Casimir inequalities for a spin-(1, 1, ½, ½) Heisenberg strip with four sites, one square and four hexagons per cell

Each cell n ∈ ℤ has spins aₙ, bₙ, cₙ and dₙ of lengths 1, 1, ½ and ½ (ħ = 1), and

H = Σₙ [3 (aₙ·bₙ + cₙ·cₙ₊₁) + 4 (aₙ·cₙ + cₙ·bₙ₊₁ + bₙ·dₙ + dₙ·aₙ₊₁)].

Bound the ground-state energy per cell, e, in exact rationals by adding angular momenta.

Bounds and percentage ranges are rounded outwards (lower ends down, upper ends up), but a fraction's decimal after ≈ is rounded to the nearest. The gap and percentages come from the printed bounds.

Averaged over n, let x = ⟨aₙ·bₙ⟩, y = ⟨aₙ·cₙ + cₙ·bₙ₊₁⟩/2, z = ⟨bₙ·dₙ + dₙ·aₙ₊₁⟩/2 and u = ⟨cₙ·cₙ₊₁⟩, so that e = 3x + 8y + 8z + 3u. A block here is two groups of spins, with one coupling inside each and one between them. The pairs in a group of total length A add up to [A(A + 1) − Σs(s + 1)]/2, and groups of lengths A ≥ B have a scalar product in [−B(A + 1), AB]. A block's lowest level, averaged over its images under the lattice's symmetries, is a linear inequality on the means, and a linear program combines these.

Single bonds give x ≥ −2, y ≥ −1, z ≥ −1 and u ≥ −3/4, so e ≥ −6 − 8 − 8 − 9/4 = −97/4 = −24.25.

Blocks of three spins:
- a₁·(b₁ + c₁) ≥ −1×(3/2 + 1), so x + y ≥ −5/2 (the last optimum had −3).
- c₁·(a₁ + b₂) ≥ −½×(2 + 1), so y ≥ −3/4 (was −1).
- d₁·(b₁ + a₂) ≥ −½×(2 + 1), so z ≥ −3/4 (was −1).
- c₂·(c₁ + c₃) ≥ −½×(1 + 1), so u ≥ −1/2 (was −3/4).
Then e = 3(x + y) + 5y + 8z + 3u ≥ −15/2 − 15/4 − 6 − 3/2 = −75/4 = −18.75. An optimal point is x = −7/4, y = −3/4, z = −3/4, u = −1/2.

Blocks of four spins:
- a₂·(d₁ + b₂ + c₂) ≥ −1×(2 + 1), so x + y + z ≥ −3 (was −13/4).
- c₁·(a₁ + b₂ + c₂) ≥ −½×(5/2 + 1), so 2y + u ≥ −7/4 (was −2).
- c₂·(c₁ + a₂ + c₃) ≥ −½×(2 + 1), so y + 2u ≥ −3/2 (was −7/4).
Then e = 3(x + y + z) + (7/3)(2y + u) + (1/3)(y + 2u) + 5z ≥ −9 − 49/12 − 1/2 − 15/4 = −52/3 ≈ −17.3333. An optimal point is x = −19/12, y = −2/3, z = −3/4, u = −5/12.

Blocks of five spins:
- c₂·(c₁ + a₂ + b₃ + c₃) ≥ −½×(3 + 1), so y + u ≥ −1 (was −13/12).
Then e = 3(x + y + z) + (y + u) + 2(2y + u) + 5z ≥ −9 − 1 − 7/2 − 15/4 = −69/4 = −17.25. An optimal point is x = −3/2, y = −3/4, z = −3/4, u = −1/4. Such blocks of six gain nothing in x, y, z and u alone.

All two-group blocks of up to six among nine consecutive spins (ordered a₁, b₁, c₁, d₁, a₂, …), with 21 unknowns, stay at −69/4.

From above, take products of blocks in which two groups at full length are coupled to their least total spin. The projection theorem gives the moments, and a bond between blocks has their product. Periods of 1 and 2 cells were searched.
- Single spins, repeated every two cells: point a₁, d₁, b₂, c₂ up and b₁, c₁, a₂, d₂ down. Then x = −1, y = −1/2, z = −1/2 and u = −1/4, so e ≤ −47/4 = −11.75.
- Pairs: nothing lower was found.
- Up to five spins, repeated every two cells: couple d₁ + b₂ + c₂ (spin 2) with a₂ to total spin 1, pointing down, so that, for example, ⟨a₂·b₂⟩ = −3/2, ⟨d₁·a₂⟩ = −3/4, ⟨bᶻ₂⟩ = −3/4, ⟨dᶻ₁⟩ = −3/8 and ⟨aᶻ₂⟩ = 1/2; likewise d₂ + b₃ + c₃ with a₃, pointing up. Then x = −3/2, y = (−2×3/4 − 2×9/32)/4 = −33/64, z = (−2×3/4 − 2×9/32)/4 = −33/64 and u = −9/64, so e ≤ −843/64 ≈ −13.1719.

Numerically, weighted clusters of 10 spins certify e ≥ −16.153 (0.2 s for the best cluster tried), and a matrix-product state of bond dimension 32 certifies e ≤ −15.712 (0.9 s). The gap between the rational bounds −69/4 and −843/64 is 4.08, about 26% of |e| ≈ 15.712. By the numerical bounds, the rational lower bound's own error is 26 to 38% of that gap.

The matrix-product state has x = −1.4022, y = −0.6539, z = −0.6937 and u = −0.2417 (uncertified). Its excess over −69/4, which includes its own error, is the sum of each inequality's slack times its multiplier:

inequality | slack | multiplier | product
x + y + z ≥ −3 | 0.2502 | 3 | 0.7506
y + u ≥ −1 | 0.1044 | 1 | 0.1044
2y + u ≥ −7/4 | 0.2005 | 2 | 0.4010
z ≥ −3/4 | 0.0563 | 5 | 0.2815

These products, from the rounded means, add up to 1.5375.

With coupling J on the x and u bonds, e = Jx + 8y + 8z + Ju. The inequalities above give:

J | optimal x, y, z, u | e ≥
0 to 4 | −3/2, −3/4, −3/4, −1/4 | −12 − (7/4)J
4 to 8 | −7/4, −1/2, −3/4, −1/2 | −10 − (9/4)J
8 to 16 | −2, −1/2, −1/2, −1/2 | −8 − (5/2)J